Lowest energy at 10 flux quanta per cell in a hexagonal lattice with plane group p3

A spinless charge in the infinite plane has H = (−i∇ − A)² + V, with

V = −0.1 C₁ − 0.1 C₂
C₁ = sin x − sin y − sin(x − y)
C₂ = sin(2x − y) − sin(x − 2y) − sin(x + y)

The coordinates are the phases bᵢ·r of the cell's reciprocal basis, so ∇² = ∂x² + ∂x∂y + ∂y², with energies in units of ħ²b₁²/2m. Reciprocal vectors G = (h, j) have integer entries, and |G|² = h² + hj + j². Lengths are in units of 1/b₁. The field B = curl A is uniform, and B times the cell's area is 2π × 10. Bound the bottom E₀ of the spectrum.

Bounds are rounded outwards (lower ones down, upper ones up) unless marked ≈, and the factors exp(−X/2) and √(1 − exp(−X)) below are rounded up. Percentages come from the printed numbers.

The cell's area is 4π²/√0.75, so B ≈ 1.3783222, and without V the Landau levels are (2n + 1)B. Term by term V ≥ −(0.1×3 + 0.1×3) = −0.6, and subdividing the cell proves V ≥ v = −0.292. Hence E₀ ≥ B + v ≥ 1.086. By the diamagnetic inequality, E₀ is also at least its value with no field, which plane waves put above −0.020. To mix the two, let K = (−i∇ − A)² ≥ B and write H = 0.9K + (0.1K + V). The bracket is at least the bottom of −0.1∇² + V, which plane waves put above −0.131. So E₀ ≥ 0.9B − 0.131 ≥ 1.109, better than either.

Let P project on the lowest Landau level. It turns a wave exp(iG·r) into exp(−X/2) times a unitary, with X = |G|²/2B. These are the waves of V and V²:

wave | G² | sum of coefficients' sizes ≤ | X | exp(−X/2) ≤
C₁ | 1 | 3 | 0.363 | 0.835
C₂ | 3 | 3 | 1.088 | 0.581
C₃ = cos x + cos y + cos(x − y) | 1 | 3 | 0.363 | 0.835
C₅ = cos 2x + cos 2y + cos(2x − 2y) | 4 | 3 | 1.45 | 0.485
C₆ = cos(3x − y) + cos(2x − 3y) + cos(x + 2y) | 7 | 3 | 2.54 | 0.281
C₇ = cos(3x − 2y) + cos(2x + y) + cos(x − 3y) | 7 | 3 | 2.54 | 0.281
C₈ = cos 3x + cos 3y + cos(3x − 3y) | 9 | 3 | 3.26 | 0.196
C₉ = cos(4x − 2y) + cos(2x − 4y) + cos(2x + 2y) | 12 | 3 | 4.35 | 0.114

So ‖PVP‖ ≤ 0.3×0.835 + 0.3×0.581 = 0.4248. Each wave leaks out of the level with amplitude √(1 − exp(−X)), so the squared coupling to higher levels is at most (0.3×0.552 + 0.3×0.815)² ≤ 0.1682. It's also at most ‖PV²P‖, and
V² = 0.03 − 0.01 C₃ − 0.005 C₅ − 0.01 C₆ + 0.01 C₇ + 0.01 C₈ − 0.005 C₉
makes that at most 0.03 + 0.03×0.835 + 0.015×0.485 + 0.03×0.281 + 0.03×0.281 + 0.03×0.196 + 0.015×0.114 ≤ 0.0868. The two blocks of H are at least B − 0.4248 ≥ 0.9535 and 3B + v ≥ 3.8429. The 2×2 matrix with that diagonal and squared coupling 0.0868 gives E₀ ≥ 0.923, which is no improvement. From above, the level's Gaussian state damps each wave by exp(−X). Centred at (2/3, 4/3)π, where C₁ ≈ 2.60 and C₂ ≈ 0, it gives E₀ ≤ 1.198.

The unitaries for (1, 0) and (0, 1) commute up to exp(±2πi × 1/10), so they reduce to 10×10 clock and shift matrices, times phases exp(iθ₁) and exp(iθ₂). Now let P keep N levels. At each θ, Ritz's method gives an upper bound. Any E < (2N + 1)B + v is a lower one if no eigenvalue falls below it on subtracting [PV²P − (PVP)²]/[(2N + 1)B + v − E] (Schur). The best state's energy is stationary in θ, so a grid of half-spacing δ misses it by at most ½Σ|V(G)|(|h| + |j|)²δ² ≈ 1.40δ², an allowance that the lower bounds include.

N | (2N + 1)B + v | E₀ ≥ | E₀ ≤ | width/(B − E₀) | allowance for θ | time
1 | 3.84 | 1.1796 | 1.1824 | 1.4% | 4.7×10⁻⁵ | 2.3 s
2 | 6.60 | 1.18050 | 1.18122 | 0.36% | 4.7×10⁻⁵ | 3.0 s
4 | 12.11 | 1.18071 | 1.18083 | 0.061% | 4.7×10⁻⁵ | 6.8 s
8 | 23.14 | 1.180715 | 1.180764 | 0.025% | 4.7×10⁻⁵ | 22 s

So 1.180715 ≤ E₀ ≤ 1.180764, and the lattice lowers the energy by between 0.197558 and 0.197608. The lowest level's upper bound alone finds 99% of the proved 0.197558. At other fields:

flux quanta | B | E₀ | B − E₀
0 | 0 | [−0.020, −0.019] | [0.019, 0.020]
5 | 0.6892 | [0.540, 0.541] | [0.148, 0.150]
10 | 1.3783222 | [1.180715, 1.180764] | [0.197558, 0.197608]
20 | 2.7566 | [2.527, 2.529] | [0.227, 0.230]